The four lowest ⁴Pᵉ levels of Ar¹⁵⁺, by Lehmann's method

Ar¹⁵⁺ has three electrons around a clamped point nucleus of charge Z = 18. In the continuum, H = Σᵢ(pᵢ²/2 − 18/rᵢ) + Σᵢ<ⱼ 1/rᵢⱼ hartree. The sector ⁴Pᵉ has spin 3/2, L = 1 and even parity, with multiplets at E₁ ≤ E₂ ≤ …. Enclose E₁, E₂, E₃ and E₄.

Bounds and ranges are rounded outwards (lower ends down, upper ends up), with c and η rounded up. Gaps and the last table's ranges come from the printed numbers.

For a large nuclear charge Z, first-order perturbation theory gives:
order as Z → ∞ | configuration | energy | at Z = 18
1 | 1s2p² | −(3/4)Z² + 0.6155Z | −231.92
2 | 1s2p3p | −(49/72)Z² + 0.4264Z | −212.82
3 | 1s2p4p | −(21/32)Z² + 0.3413Z | −206.48
4 | 1s2p5p | −(129/200)Z² + 0.3009Z | −203.56
5 | 1s2p6p | −(23/36)Z² + 0.2785Z | −201.99

Lehmann's method needs a proved count of the ⁴Pᵉ levels below some ρ. Bazley's inequality 1/r₁₂ ≥ P(P r₁₂ P)⁻¹P gives solvable Hamiltonians below H, where P projects on pairs from a set of hydrogenic and compact Slater-type orbitals. All omitted orbitals of each l are lowered to the first of them (marked ≥) and feel no repulsion, so the lowest state that uses one is infinitely degenerate, and caps every bound.
orbitals | states | cap (core + omitted orbitals) | E₁ ≥ | E₂ ≥ | E₃ ≥ | E₄ ≥ | E₅ ≥
no repulsion | – | – | −243 | −220.5 | −212.625 | −208.98 | −207
1s, 2p–6p | 15 | ³P° + ≥7p at −202.270 | −233.337 | −213.859 | −207.313 | −204.305 | −202.690
1s, 2p–7p + 5 compact | 176 | ³P° + ≥8p at −201.089 | −232.368 | −213.197 | −206.756 | −203.802 | −202.213
1s, 2p–8p + 25 compact | 3104 | ³P° + ≥9p at −200.519 | −232.257 | −213.073 | −206.668 | −203.717 | −202.123
1s, 2p–11p, 3d + 25 compact | 4648 | ³P° + ≥12p at −199.644 | −232.256 | −213.072 | −206.664 | −203.715 | −202.120

From above, 600 Gaussians exp(−Σ aᵢⱼ rᵢ·rⱼ) times one component of u × v, with u and v linear in the rᵢ, projected on ⁴Pᵉ, give E₁ ≤ −232.236289, E₂ ≤ −213.059840, E₃ ≤ −206.65260 and E₄ ≤ −203.7036. E₁ and E₂ are at least 19 apart; E₂ and E₃ are at least 6.3 apart; E₃ and E₄ are at least 2.9 apart; E₄ and E₅ are at least 1.5 apart. So exactly four levels lie below ρ = −202.120.

If (H − x)(H − ρ)/(H + c) is negative on a j-dimensional trial space, with H + c > 0, at least j levels lie between x and ρ. For normalized Ritz vectors ψᵢ with values Uᵢ, the inverse is needed only on Rᵢ = (H − Uᵢ)ψᵢ, and only from above (Goerisch). Split H into kinetic and potential energy, T + V. In this sector H ≥ −232.256, so a dilation gives 0.74T + V ≥ −232.256/0.74. Hence H + c ≥ 0.26(T + 40) for c = 325 ≥ 0.26 × 40 + 232.256/0.74. Heat kernels then give a matrix η ≥ ⟨Rᵢ,(T + 40)⁻¹Rⱼ⟩. As (ρ + c)/0.26 ≤ 473, level i loses about 473ηᵢᵢ/(ρ − Uᵢ) while that is well below the spacings. Otherwise a higher vector's loss can drag down the levels beneath it. The proved bounds solve the whole 4×4 problem, in ball arithmetic.
25 Gaussians (1.2 s):
  U₁ = −231.816, ‖R₁‖² = 13200, η₁₁ = 0.363, proved E₁ ≥ −284.1
  U₂ = −212.367, ‖R₂‖² = 13800, η₂₂ = 0.557, proved E₂ ≥ −247.0
  U₃ = −206.046, ‖R₃‖² = 13700, η₃₃ = 0.516, proved E₃ ≥ −237.3
  U₄ = −203.110, ‖R₄‖² = 13700, η₄₄ = 0.505, proved E₄ ≥ −233.1
80 Gaussians (4.1 s):
  U₁ = −232.227, ‖R₁‖² = 3160, loss ≈ 473 × 0.00857/30.1 = 0.13, proved E₁ ≥ −232.362
  U₂ = −213.047, ‖R₂‖² = 3460, loss ≈ 473 × 0.0107/10.9 = 0.46, proved E₂ ≥ −213.519
  U₃ = −206.639, ‖R₃‖² = 3420, loss ≈ 473 × 0.00999/4.52 = 1.0, proved E₃ ≥ −207.76
  U₄ = −203.688, ‖R₄‖² = 3430, loss ≈ 473 × 0.0112/1.57 = 3.4, proved E₄ ≥ −206.87
250 Gaussians (25 s):
  U₁ = −232.23614, ‖R₁‖² = 396, loss ≈ 473 × 1.75×10⁻⁴/30.1 = 0.0028, proved E₁ ≥ −232.23889
  U₂ = −213.0595, ‖R₂‖² = 524, loss ≈ 473 × 3.18×10⁻⁴/10.9 = 0.014, proved E₂ ≥ −213.0733
  U₃ = −206.6523, ‖R₃‖² = 535, loss ≈ 473 × 3.54×10⁻⁴/4.53 = 0.037, proved E₃ ≥ −206.6893
  U₄ = −203.703, ‖R₄‖² = 547, loss ≈ 473 × 4.13×10⁻⁴/1.58 = 0.12, proved E₄ ≥ −203.827
600 Gaussians (220 s):
  U₁ = −232.236289, ‖R₁‖² = 176, loss ≈ 473 × 1.21×10⁻⁵/30.1 = 1.9×10⁻⁴, proved E₁ ≥ −232.236479
  U₂ = −213.059840, ‖R₂‖² = 165, loss ≈ 473 × 1.86×10⁻⁵/10.9 = 8.1×10⁻⁴, proved E₂ ≥ −213.060641
  U₃ = −206.65260, ‖R₃‖² = 186, loss ≈ 473 × 2.74×10⁻⁵/4.53 = 0.0029, proved E₃ ≥ −206.65546
  U₄ = −203.7036, ‖R₄‖² = 189, loss ≈ 473 × 3.66×10⁻⁵/1.58 = 0.011, proved E₄ ≥ −203.7146

Lower bounds with 600 Gaussians, and gaps relative to binding energies of about 33.7, 14.5, 8.14 and 5.19:
method | E₁ | E₂ | E₃ | E₄
comparison Hamiltonian | −232.256 (0.058%) | −213.072 (0.084%) | −206.664 (0.14%) | −203.715 (0.22%)
Lehmann without the weight 1/(H + c) | −326.5 (280%) | −245.1 (221%) | −238.2 (388%) | −227.2 (453%)
one vector, ρ = the next comparison level | −232.236557 (0.00080%) | −213.06116 (0.0091%) | −206.65695 (0.053%) | −203.7146 (0.21%)
one vector, ρ = the bound just proved for the level above | −232.236557 (0.00080%) | −213.06116 (0.0091%) | −206.65695 (0.053%) | −203.7146 (0.21%)
all four vectors together | −232.236479 (0.00056%) | −213.060641 (0.0055%) | −206.65546 (0.035%) | −203.7146 (0.21%)
For E₁, moving ρ from −213.072 to −202.120 by including the higher vectors narrows the gap by a factor of 1.4.

A core with L = 0 and even parity can't couple with a free electron to Pᵉ. The ⁴Pᵉ continuum starts at the lowest ³P° level of Ar¹⁶⁺, which a separate calculation puts in [−198.51101, −198.51084]. The best enclosures follow, with each binding energy also written as 128/ν². The last two columns are the trial states', and uncertified.
i | Eᵢ | Eᵢ − E₁ | binding | ν | ⟨Σrᵢ⟩ | repulsion
1 | [−232.236479, −232.236289] | 0 | [33.72527, 33.72564] | [1.948161, 1.948172] | 0.677 | 10.44
2 | [−213.060641, −213.059840] | [19.17564, 19.17664] | [14.54883, 14.54981] | [2.966035, 2.966136] | 1.14 | 7.202
3 | [−206.65546, −206.65260] | [25.5808, 25.5839] | [8.1415, 8.1447] | [3.96430, 3.96509] | 1.79 | 5.800
4 | [−203.7146, −203.7036] | [28.521, 28.533] | [5.192, 5.204] | [4.9594, 4.9653] | 2.62 | 5.136